Effective mass along ∇z from the ground state's density, in a rhombohedral lattice with space group R3

In the infinite continuum, H = −∇² + (∇²√ρ)/√ρ has ground state √ρ, where

ρ = 1 − 0.15 C₁ + 0.2 C₂ − 0.2 C₃
C₁ = cos(x + z) + cos(y − z) + cos(x − y − z)
C₂ = sin(2x − y) − sin(x − 2y) − sin(x + y)
C₃ = sin(x − 2z) − sin(y + 2z) − sin(x − y + 2z)

The coordinates are the phases of the reciprocal basis vectors, in which ∇² = ∂x² + ∂x∂y + ∂y² + 0.75∂z². For small k along ∇z the lowest band is φ|k|². Bound φ = m/m*, which is also a mean-field condensate's superfluid fraction at this density.

Bounds and percentage ranges are rounded outwards (lower limits down, upper ones up). Percentages come from the printed numbers.

For periodic u, the state √ρ exp(iκ(z + u)) has energy κ²J, where J = ⟨ρ|∇(z + u)|²⟩ is a mean over the cell. The best u is exact to order κ², so φ = min J/0.75. Subdividing the cell proves 0.06 ≤ ρ ≤ 1.94, so φ ≥ 0.06. By Cauchy–Schwarz, any conserved current also gives a lower bound. A uniform one gives φ ≥ 1/⟨1/ρ⟩ ≥ 0.78, and straight streamlines (Leggett) the mean of each line's harmonic mean, φ ≥ 0.86. At fixed z, ρ averages to 1, so no u(z) improves on φ ≤ 1.

Any u has a residual r = ∇·ρ∇(z + u), and correcting it would lower J by exactly ⟨r (−∇·ρ∇)⁻¹ r⟩. Replacing ρ there by its extremes puts the minimum between J − R/0.06 and J − R/1.94, where R = ⟨r (−∇²)⁻¹ r⟩. These 15 waves are needed, with −∇²f = tf:

wave | t | mean square
f₁ = sin(x + z) − sin(y − z) − sin(x − y − z) | 1.75 | 3/2
f₂ = cos(x − 2z) + cos(y + 2z) + cos(x − y + 2z) | 4 | 3/2
f₃ = cos(x + z) + cos(y − z) + cos(x − y − z) | 1.75 | 3/2
f₄ = sin(x − 2z) − sin(y + 2z) − sin(x − y + 2z) | 4 | 3/2
f₅ = cos(2x − z) + cos(2y + z) + cos(2x − 2y + z) | 4.75 | 3/2
f₆ = cos 3z | 6.75 | 1/2
f₇ = sin(2x + 2z) − sin(2y − 2z) − sin(2x − 2y − 2z) | 7 | 3/2
f₈ = cos(3x − y + z) + cos(2x − 3y − z) + cos(x + 2y − z) | 7.75 | 3/2
f₉ = cos(3x − 2y − z) + cos(2x + y + z) + cos(x − 3y + z) | 7.75 | 3/2
f₁₀ = cos(2x − y + 3z) + cos(x − 2y − 3z) + cos(x + y − 3z) | 9.75 | 3/2
f₁₁ = cos(2x − y − 3z) + cos(x − 2y + 3z) + cos(x + y + 3z) | 9.75 | 3/2
f₁₂ = sin(3x − y − 2z) − sin(2x − 3y + 2z) − sin(x + 2y + 2z) | 10 | 3/2
f₁₃ = sin(3x − 2y + 2z) − sin(2x + y − 2z) − sin(x − 3y − 2z) | 10 | 3/2
f₁₄ = sin(x + 4z) − sin(y − 4z) − sin(x − y − 4z) | 13 | 3/2
f₁₅ = sin(2x − 4z) − sin(2y + 4z) − sin(2x − 2y + 4z) | 16 | 3/2

∇z·∇C₁ = −0.75 f₁, ∇z·∇C₂ = 0 and ∇z·∇C₃ = −1.5 f₂. So u = 0 has r = 0.1125 f₁ + 0.3 f₂ and R = 0.1125²×(3/2)/1.75 + 0.3²×(3/2)/4 ≈ 0.04460, giving 0.008 ≤ φ ≤ 0.970, which gains nothing from below. Next vary u in f₁ and f₂.

−∇·(C₁∇f₁) = −2 f₄ + (7/4) f₇
−∇·(C₂∇f₁) = −(13/8) f₈ + (13/8) f₉
−∇·(C₃∇f₁) = (1/4) f₃ − (5/8) f₅ + (27/8) f₆ + (15/8) f₁₀ + (15/8) f₁₁
−∇·(C₁∇f₂) = 2 f₃ + (7/4) f₅ + (27/4) f₆ + 3 f₁₀ + 3 f₁₁
−∇·(C₂∇f₂) = (11/4) f₁₂ + (11/4) f₁₃
−∇·(C₃∇f₂) = −(13/2) f₁₄ + 4 f₁₅

With coefficients c₁ and c₂, J = 0.75 − 0.3375 c₁ − 0.9 c₂ + 2.625 c₁² + 6 c₂². Near its minimum, u = 0.064 f₁ + 0.075 f₂ has J ≈ 0.705 and
r = 0.0005 f₁ + 0.0257 f₃ − 0.0192 f₄ + 0.0116875 f₅ + 0.1191375 f₆ + 0.0168 f₇ + 0.0208 f₈ − 0.0208 f₉ + 0.05775 f₁₀ + 0.05775 f₁₁ − 0.04125 f₁₂ − 0.04125 f₁₃ − 0.0975 f₁₄ + 0.06 f₁₅.
Then R ≈ 0.00500 (its largest parts being 22% from f₁₄, 21% from f₆ and 11% from f₃), so 0.82 ≤ φ ≤ 0.94. The best u has the symmetry of ∇z·∇ρ, and all such waves up to a cutoff give:

symmetrized waves in u | J/0.75 ≤ | φ ≥ | φ ≤ | width/(1 − φ) | time
6 with t ≤ 4 | 0.940 | 0.840 | 0.937 | 140% | 1 ms
16 with t ≤ 7.75 | 0.938 | 0.861 | 0.936 | 108% | 0.9 ms
38 with t ≤ 15.75 | 0.934 | 0.908 | 0.933 | 36% | 10 ms
86 with t ≤ 27 | 0.9314 | 0.9252 | 0.9313 | 8.8% | 9 ms
194 with t ≤ 45.75 | 0.9309 | 0.9291 | 0.9309 | 2.6% | 14 ms
438 with t ≤ 79 | 0.93072 | 0.93038 | 0.93071 | 0.48% | 28 ms

So 1.07444 ≤ m*/m ≤ 1.07483. The table's percentages take 1 − φ as 0.06929. Second order in ρ − 1 gives 1 − 0.04460/0.75, which is provably too high, by 14% to 15% of 1 − φ. Along ∇x, φ lies in [0.9479, 0.9486], so that direction is lighter.

Changing the modulation gives:

ρ | second order | certified φ
1 − 0.075 C₁ + 0.1 C₂ − 0.1 C₃ | 0.9851 | [0.9846, 0.9847]
1 + 0.2 C₂ − 0.2 C₃ | 0.9550 | [0.9519, 0.9520]
1 − 0.15 C₁ − 0.2 C₃ | 0.9405 | [0.9318, 0.9321]
1 − 0.15 C₁ + 0.2 C₂ | 0.9855 | [0.9849, 0.9850]